Weighted clusters for a compass-type model on the J₁–J₂ simple cubic lattice, K = (−1, −1)

Spins 1/2 with Pauli matrices σ = (X, Y, Z) sit on the infinite J₁–J₂ simple cubic lattice. Its 3D cell has one site (A), and A(1,0,0) is A shifted by (1,0,0) cells. Each cell's nine bonds form two symmetry classes:
class 1, K₁ = −1: x-bond A–A(1,0,0); y-bond A–A(0,1,0); z-bond A–A(0,0,1) (first neighbours, making a connected net)
class 2, K₂ = −1: x-bonds A–A(1,1,0), A–A(1,−1,0); y-bonds A–A(0,1,1), A–A(0,1,−1); z-bonds A–A(1,0,1), A–A(1,0,−1) (second neighbours, making separate nets)
H = Σ K σᵞᵢσᵞⱼ counts each bond once. Here γ is the bond's own axis. Bound the ground-state energy per site, e.

Bounds are rounded outwards (lower ones down, upper ones up). Unless stated otherwise, gaps and percentages come from the printed numbers.

Let k₁, k₂ be the means of ⟨σᵞσᵞ⟩ over each class. Then e = −3k₁ − 6k₂. A symmetry that permutes the bonds' axes permutes X, Y and Z with them, by a rotation that includes time reversal if the permutation is odd. A site's half of its bonds splits by axis into anticommuting sums, with norms (3, 3, 3) at A. Their squares add, so e ≥ −√(3² + 3² + 3²) ≥ −5.1962.

Any state bounds e from above. These repeat a unit along the given cell vectors, perhaps with commuting or disjoint gates on top, so that interval arithmetic can evaluate them on the infinite lattice.
optimized unit | repeated by | e ≤
one unentangled spin | (1,0,0) (0,1,0) (0,0,1) | −3 + 10⁻⁶
one spin with 9 commuting gates exp(−iθSᶻSᶻ), one a bond, in local axes | (1,0,0) (0,1,0) (0,0,1) | −3.2385
one 16-site cluster | (2,2,0) (1,−1,2) (1,−2,−1) | −3.1082
one 16-site cluster joined by four 4-site gates | (2,2,0) (1,−1,2) (1,−2,−1) | −3.1570

For Anderson's cluster bound, spread one cell's total couplings, −3 for k₁ and −6 for k₂, over the matching terms in a cluster, to make an operator W. Averaged over its symmetry copies, ⟨W⟩ = e in the ground state, so e ≥ λ for its lowest eigenvalue λ. The weights can be tuned, and other terms added with weights that cancel over equivalent places, since neither changes that average. These are six of 50 clusters tried with tuned weights, each the best trade-off of bound and simplicity in its size range, except III, picked as a weaker contrast:
I, a tetrahedron with one of its 37 neighbours: A, A(1,0,0), A(0,−1,0), A(0,0,−1), A(1,−1,−1)
II, a tetrahedron with three of its 37 neighbours: A, A(1,0,0), A(0,−1,0), A(0,0,−1), A(1,−1,0), A(1,0,−1), A(0,−1,−1)
III, A with six of its 18 neighbours: A, A(1,0,0), A(−1,0,0), A(0,1,0), A(0,−1,0), A(0,0,1), A(0,0,−1)
IV, a triangle with six of its 32 neighbours: A, A(1,0,0), A(0,0,−1), A(1,0,−1), A(−1,0,0), A(0,1,0), A(0,−1,0), A(1,1,−1), A(1,−1,−1)
V, a tetrahedron with seven of its 37 neighbours: A, A(1,0,0), A(0,−1,0), A(0,0,−1), A(1,−1,−1), A(1,−1,0), A(1,0,−1), A(0,−1,−1), A(−1,0,0), A(0,1,0), A(0,0,1)
VI, A with 13 of its 18 neighbours: A, A(−1,0,0), A(0,0,1), A(0,0,−1), A(0,1,0), A(0,−1,0), A(−1,0,1), A(−1,0,−1), A(−1,1,0), A(−1,−1,0), A(0,1,1), A(0,1,−1), A(0,−1,1), A(0,−1,−1)

The table has certified lower bounds on e, with the number of free weights in brackets. The gap is from a row's best bound to the best trial state's energy, relative to that energy's magnitude, 3.2385.
cluster | sites | bonds by class | equal weights | tuned weights | added pair terms | added four-site terms | gap | seconds
I | 5 | 3+6 | −4.5337 | −4.5337 (1) | −4.5227 (3) | −4.4661 (6) | 38% | <0.1
II | 7 | 9+9 | −4.3847 | −4.3521 (4) | −4.3420 (14) | −4.3417 (182) | 34% | 0.7
III | 7 | 6+12 | −4.8580 | none free | none free | none free | 50% | 0.1
IV | 9 | 9+15 | −4.3485 | −4.1641 (14) | −4.0770 (56) | not run | 26% | 2
V | 11 | 15+21 | −4.1341 | −4.0273 (10) | −3.9745 (36) | not run | 23% | 6
VI | 14 | 21+28 | −4.2728 | −3.8965 (16) | −3.7715 (80)* | not run | 16% | 72
A * marks a search that stopped early. On VI, tuned weights close 36% of the gap from −4.2728 and added pair terms 12%. The 5 sites of I beat the 7 of III by 0.3919.

Number the sites of VI from 1 to 14. Each row's terms share its weight evenly.
for | terms | equal weight | mean in a ground state of that W | tuned weight
k₁ | 1–2 | −1/7 | 0.169 | −0.4
k₁ | 1–3, 1–4 | −2/7 | 0.164 | −0.46
k₁ | 1–5, 1–6 | −2/7 | 0.830 | −0.44
k₁ | 2–7, 2–8 | −2/7 | 0.280 | −0.37
k₁ | 2–9, 2–10 | −2/7 | 0.725 | −0.36
k₁ | 3–7, 4–8 | −2/7 | 0.171 | −0.23
k₁ | 3–11, 3–13, 4–12, 4–14 | −4/7 | 0.842 | −0.13
k₁ | 5–9, 6–10 | −2/7 | 0.182 | −0.28
k₁ | 5–11, 5–12, 6–13, 6–14 | −4/7 | 0.222 | −0.33
k₂ | 1–7, 1–8 | −3/7 | 0.212 | −0.9
k₂ | 1–9, 1–10 | −3/7 | 0.159 | −1.04
k₂ | 1–11, 1–12, 1–13, 1–14 | −6/7 | 0.818 | −0.95
k₂ | 2–3, 2–4 | −3/7 | 0.271 | −0.08
k₂ | 2–5, 2–6 | −3/7 | 0.248 | −0.24
k₂ | 3–5, 3–6, 4–5, 4–6 | −6/7 | 0.856 | −0.13
k₂ | 7–9, 7–10, 8–9, 8–10 | −6/7 | 0.762 | −0.96
k₂ | 7–11, 7–13, 8–12, 8–14 | −6/7 | 0.281 | −0.87
k₂ | 9–11, 9–12, 10–13, 10–14 | −6/7 | 0.301 | −0.83
Equal weights let k₂ be 0.159 on 1–9 but 0.856 on the equivalent 3–5. Tuning gives these two terms the weights −0.52 and −0.033, and both means become 0.431 in a mixture of the tuned W's lowest states. With these rounded weights, interval Cholesky factorization proves W ≥ −3.8966, so e ≥ −3.8966. The table's −3.8965 comes from a separate certificate, with the weights tuned to seven decimals.

That optimum still tells apart operators that the lattice makes equivalent. Added terms equalize the sets (a), (b) and (c) in turn, each the best of up to four tried, using 21 of the 64 further free weights.
set | added terms | mean just before its turn | weight
(a) | Y₁Y₂ | −0.351 | −0.066
(a) | X₁X₃, X₁X₄ | −0.083 | 0.016
(a) | Z₁Z₅, Z₁Z₆ | −0.055 | −0.014
(a) | X₂X₇, X₂X₈ | −0.131 | −0.07
(a) | Z₂Z₉, Z₂Z₁₀ | −0.113 | 0.069
(a) | Y₃Y₇, Y₄Y₈ | −0.439 | 0.034
(a) | Z₃Z₁₁, Z₄Z₁₂, Z₃Z₁₃, Z₄Z₁₄ | −0.082 | −0.041
(a) | Y₅Y₉, Y₆Y₁₀ | −0.429 | −0.018
(a) | X₅X₁₁, X₆X₁₃, X₅X₁₂, X₆X₁₄ | −0.164 | 0.09
(b) | Z₁Z₂ | 0.379 | −0.145
(b) | Y₁Y₃, Y₁Y₄ | 0.381 | −0.139
(b) | X₁X₅, X₁X₆ | 0.352 | −0.491
(b) | Y₂Y₇, Y₂Y₈ | 0.361 | −0.069
(b) | X₂X₉, X₂X₁₀ | 0.426 | 0.299
(b) | Z₃Z₇, Z₄Z₈ | 0.452 | 0.312
(b) | X₃X₁₁, X₄X₁₂, X₃X₁₃, X₄X₁₄ | 0.349 | −0.114
(b) | Z₅Z₉, Z₆Z₁₀ | 0.353 | −0.056
(b) | Y₅Y₁₁, Y₆Y₁₃, Y₅Y₁₂, Y₆Y₁₄ | 0.467 | 0.403
(c) | Y₃Y₄ | 0.465 | 0.015
(c) | X₅X₆ | 0.449 | −0.018
(c) | Y₇Y₈ | 0.420 | −0.081
(c) | X₉X₁₀ | 0.477 | 0.075
(c) | Y₁₁Y₁₂, Y₁₃Y₁₄ | 0.519 | 0.083
(c) | X₁₁X₁₃, X₁₂X₁₄ | 0.381 | −0.074
The 18 earlier weights are now −0.604, −1.007, −0.777, −0.042, −0.047, −0.209, −0.037, 0.061, −0.338, −1.376, −1.4, −1.752, 0.011, −0.022, −0.176, −0.419, −0.482, −0.384. With this rounding, W ≥ −3.7982, so e ≥ −3.7982, a gain of 0.0984. With unrounded weights, the three steps bring 34%, 58% and 8% of the gain. The table's −3.7715 comes from a separate certificate, with all 80 free weights tuned to seven decimals.

The best lower bound is the table's entry for VI with added pair terms, whose certificate isn't printed. So −3.7715 ≤ e ≤ −3.2385, which is 0.2385 to 0.7715 below the unentangled state's −3.
uncertified mean | optimum of cluster VI | best trial state | difference × coefficient in e
k₁ | 0.4112 | 0.3587 | 0.1575
k₂ | 0.4228 | 0.3604 | 0.3744
The last column adds up to 0.5319, which differs from cluster VI's gap of 0.5330 as its optimum's means are only approximate.

Retuning cluster V, without added terms, at other values of K₂ gives these bounds, beside its uncertified means:
K₂ | e ≥ | k₁ | k₂
−1.75 | −6.0964 | 0.40 | 0.47
−1.5 | −5.4009 | 0.41 | 0.46
−1.25 | −4.7107 | 0.42 | 0.46
−0.75 | −3.3531 | 0.45 | 0.45
−0.5 | −2.6935 | 0.47 | 0.43
0 | −1.5338 | 0.51 | −0.005
Used as a trial state at another K₂, the original ground state has energy e + (6k₂)(K₂ + 1), which can't be below that row's bound. Since e ≤ −3.2385, K₂ = 0 gives k₂ ≥ (−1.5338 + 3.2385)/6 ≥ 0.284 and K₂ = −1.75 gives k₂ ≤ (−6.0964 + 3.2385)/(−4.5) ≤ 0.636.